Weighted clusters for the spin-1/2 XXZ model on the bilayer Lieb lattice, J = (1, 1, 1), Δ = −0.25

Spins 1/2 sit on the infinite bilayer Lieb lattice. Its 2D cell has six sites (A1, A2, B1 to B4), and B1(0,1) is B1 shifted by (0,1) cells. Each cell's eleven bonds form three symmetry classes:
class 1, J₁ = 1: A1–B1, A1–B1(0,1), A1–B3, A1–B3(−1,0), A2–B2, A2–B2(0,1), A2–B4, A2–B4(−1,0) (in a layer, making separate nets)
class 2, J₂ = 1: A1–A2 (rungs, making dimers)
class 3, J₃ = 1: B1–B2, B3–B4 (rungs, making dimers)
H = Σ J (SˣᵢSˣⱼ + SʸᵢSʸⱼ + Δ SᶻᵢSᶻⱼ) counts each bond once, with Δ = −0.25 and ħ = 1. Bound the ground-state energy per site, e.

Bounds are rounded outwards (lower ones down, upper ones up). Gaps and percentages come from the printed numbers.

Let t₁, t₂, t₃ be the means of ⟨SˣSˣ + SʸSʸ⟩ over each class and z₁, z₂, z₃ those of ⟨SᶻSᶻ⟩ over each class. Then e = (4/3)t₁ + (1/6)t₂ + (1/3)t₃ − (1/3)z₁ − (1/24)z₂ − (1/12)z₃. One bond splits by its total Sᶻ, with levels −0.4375, 0.5625, −0.0625. Term by term, e ≥ −(11/6) × 0.4375 > −0.8021.

Any state bounds e from above. These repeat a unit along the given cell vectors, perhaps with commuting or disjoint gates on top, so that interval arithmetic can evaluate them on the infinite lattice.
optimized unit | repeated by | e ≤
six unentangled spins | (1,0) (0,1) | −0.4583
six spins with 11 commuting gates exp(−iθSᶻSᶻ), one a bond, in local axes | (1,0) (0,1) | −0.4805
one 12-site cluster | (1,1) (1,−1) | −0.4781
two 12-site clusters joined by six 4-site gates | (2,0) (0,2) | −0.4846

For Anderson's cluster bound, spread one cell's total couplings, 8 for t₁, 1 for t₂, 2 for t₃, −2 for z₁, −0.25 for z₂ and −0.5 for z₃, over the matching terms in a cluster, to make an operator W. Averaged over its symmetry copies, ⟨W⟩ = 6e in the ground state, so e ≥ λ/6 for its lowest eigenvalue λ. The weights can be tuned, and other terms added with weights that cancel over equivalent places, since neither changes that average. These are six of 46 clusters tried with tuned weights, each the best trade-off of bound and simplicity in its size range, except IV, picked as a weaker contrast:
I, A1 with four of its five neighbours and one further site: A1, B1, B3, B3(−1,0), A2, B2
II, a class-1 bond with its six neighbours: A1, B1, A2, B2, A1(0,−1), B1(0,1), B3, B3(−1,0)
III, a class-1 bond with its six neighbours and two further sites: A1, B1, A2, B2, A1(0,−1), B1(0,1), B2(0,1), B3, B3(−1,0), A1(0,1)
IV, a square with four of its eight neighbours and two further sites: A1, A2, B2, B1, A1(0,−1), A2(0,−1), B1(0,1), B2(0,1), A1(0,1), A2(0,1)
V, a square with its eight neighbours: A1, A2, B2, B1, A1(0,−1), A2(0,−1), B1(0,1), B2(0,1), B3, B4, B3(−1,0), B4(−1,0)
VI, a square with its eight neighbours and two further sites: A1, A2, B2, B1, A1(0,−1), A2(0,−1), B1(0,1), B2(0,1), A1(0,1), A2(0,1), B3, B4, B3(−1,0), B4(−1,0)

The table has certified lower bounds on e, with the number of free weights in brackets. The gap is from a row's best bound to the best trial state's energy, relative to that energy's magnitude, 0.4846.
cluster | sites | bonds by class | equal weights | tuned weights | added pair terms | added four-site terms | gap | seconds
I | 6 | 4+1+1 | −0.5497 | −0.5392 (4) | −0.5336 (8) | −0.5331 (15) | 10% | 0.3
II | 8 | 6+1+1 | −0.5284 | −0.5165 (8) | −0.5118 (20) | −0.5116 (90) | 5.6% | 2
III | 10 | 8+1+2 | −0.5208 | −0.5092 (6) | −0.5077 (16) | not run | 4.8% | 2
IV | 10 | 8+3+2 | −0.5266 | −0.5181 (4) | −0.5181 (6) | −0.5181 (40) | 6.9% | 1
V | 12 | 10+2+4 | −0.5141 | −0.5037 (12) | −0.5029 (26) | not run | 3.8% | 2
VI | 14 | 12+3+4 | −0.5145 | −0.5003 (8) | −0.4997 (16) | not run | 3.1% | 5
On VI, tuned weights close 47% of the gap from −0.5145 and added pair terms 2.0%. The 8 sites of II beat the 10 of IV by 0.0065.

Number the sites of VI from 1 to 14. Each row's terms share its weight evenly.
for | terms | equal weight | mean in a ground state of that W | tuned weight
t₁ | 1–4, 1–7, 2–3, 2–8 | 8/3 | −0.257 | 4.6
t₁ | 1–11, 1–13, 2–12, 2–14 | 8/3 | −0.288 | 2
t₁ | 3–6, 4–5, 7–9, 8–10 | 8/3 | −0.344 | 1.4
t₂ | 1–2 | 1/3 | −0.250 | 1.3
t₂ | 5–6, 9–10 | 2/3 | −0.296 | −0.3
t₃ | 3–4, 7–8 | 1 | −0.270 | 2
t₃ | 11–12, 13–14 | 1 | −0.331 | 0
z₁ | 1–4, 1–7, 2–3, 2–8 | −2/3 | −0.034 | −1.7
z₁ | 1–11, 1–13, 2–12, 2–14 | −2/3 | −0.050 | 0.3
z₁ | 3–6, 4–5, 7–9, 8–10 | −2/3 | −0.098 | −0.6
z₂ | 1–2 | −1/12 | −0.016 | −0.5
z₂ | 5–6, 9–10 | −1/6 | −0.063 | 0.25
z₃ | 3–4, 7–8 | −0.25 | −0.040 | −0.8
z₃ | 11–12, 13–14 | −0.25 | −0.086 | 0.3
Equal weights let t₁ be −0.344 on 3–6 but −0.257 on the equivalent 1–4. Tuning gives these two terms the weights 0.35 and 1.2, and both means become −0.280 in a mixture of the tuned W's lowest states. For total Sᶻ = 0, 1, 2, 3, 4, W's lowest levels are −3.0015, −2.9823, −2.9201, −2.7979, −2.5848, and no other sector goes below the least of them. With these rounded weights, interval Cholesky factorization proves W ≥ −3.0016, so e ≥ −0.5003.

That optimum still tells apart operators that the lattice makes equivalent. Added terms equalize the set below, the best of up to four tried, using two of the eight further free weights.
added terms | mean beforehand | weight
Sᶻ₁Sᶻ₃, Sᶻ₁Sᶻ₈, Sᶻ₂Sᶻ₄, Sᶻ₂Sᶻ₇ | −0.013 | −0.24
Sᶻ₁Sᶻ₁₂, Sᶻ₁Sᶻ₁₄, Sᶻ₂Sᶻ₁₁, Sᶻ₂Sᶻ₁₃ | −0.006 | 0.54
Sᶻ₃Sᶻ₅, Sᶻ₄Sᶻ₆, Sᶻ₈Sᶻ₉, Sᶻ₇Sᶻ₁₀ | −0.016 | −0.3
The 14 earlier weights are now 4.74, 1.45, 1.81, 1.38, −0.38, 2.14, −0.14, −1.95, 0.91, −0.96, −0.59, 0.34, −0.93, 0.43. With this rounding, W ≥ −2.9989, so e ≥ −0.4999, a gain of 0.0004. The table's −0.4997 comes from a separate certificate, with all 16 free weights tuned to seven decimals.

The best lower bound is the table's entry for VI with added pair terms, whose certificate isn't printed. So −0.4997 ≤ e ≤ −0.4846, which is 0.0263 to 0.0414 below the unentangled state's −0.4583. Quantum Monte Carlo on 864 sites at temperature 1/40 gives an uncertified −0.4874 ± 0.0002, 81% of the way from the lower bound to the upper.
uncertified mean | optimum of cluster VI | best trial state | difference × coefficient in e
t₁ | −0.2795 | −0.2680 | 0.0153
t₂ | −0.2699 | −0.2648 | 0.0009
t₃ | −0.3021 | −0.2967 | 0.0018
z₁ | −0.0381 | −0.0313 | −0.0023
z₂ | −0.0294 | −0.0240 | −0.0002
z₃ | −0.0573 | −0.0519 | −0.0005
The last column adds up to 0.0150, which differs from cluster VI's gap of 0.0151 owing to rounding.

Retuning cluster V, without added terms, at other values of Δ gives these bounds, beside some of its uncertified means:
Δ | e ≥ | z₁ | z₂ | z₃
−0.85 | −0.4652 | −0.03 | −0.02 | −0.03
−0.65 | −0.4760 | −0.03 | −0.02 | −0.04
−0.45 | −0.4888 | −0.04 | −0.03 | −0.05
−0.05 | −0.5206 | −0.05 | −0.03 | −0.07
0.15 | −0.5398 | −0.05 | −0.04 | −0.08
0.55 | −0.5863 | −0.07 | −0.05 | −0.11
Used as a trial state at another Δ, the original ground state has energy e + ((4/3)z₁ + (1/6)z₂ + (1/3)z₃)(Δ + 0.25), which can't be below that row's bound. Since e ≤ −0.4846, Δ = 0.55 gives (4/3)z₁ + (1/6)z₂ + (1/3)z₃ ≥ (−0.5863 + 0.4846)/0.8 ≥ −0.128 and Δ = −0.85 gives (4/3)z₁ + (1/6)z₂ + (1/3)z₃ ≤ (−0.4652 + 0.4846)/(−0.6) ≤ −0.032.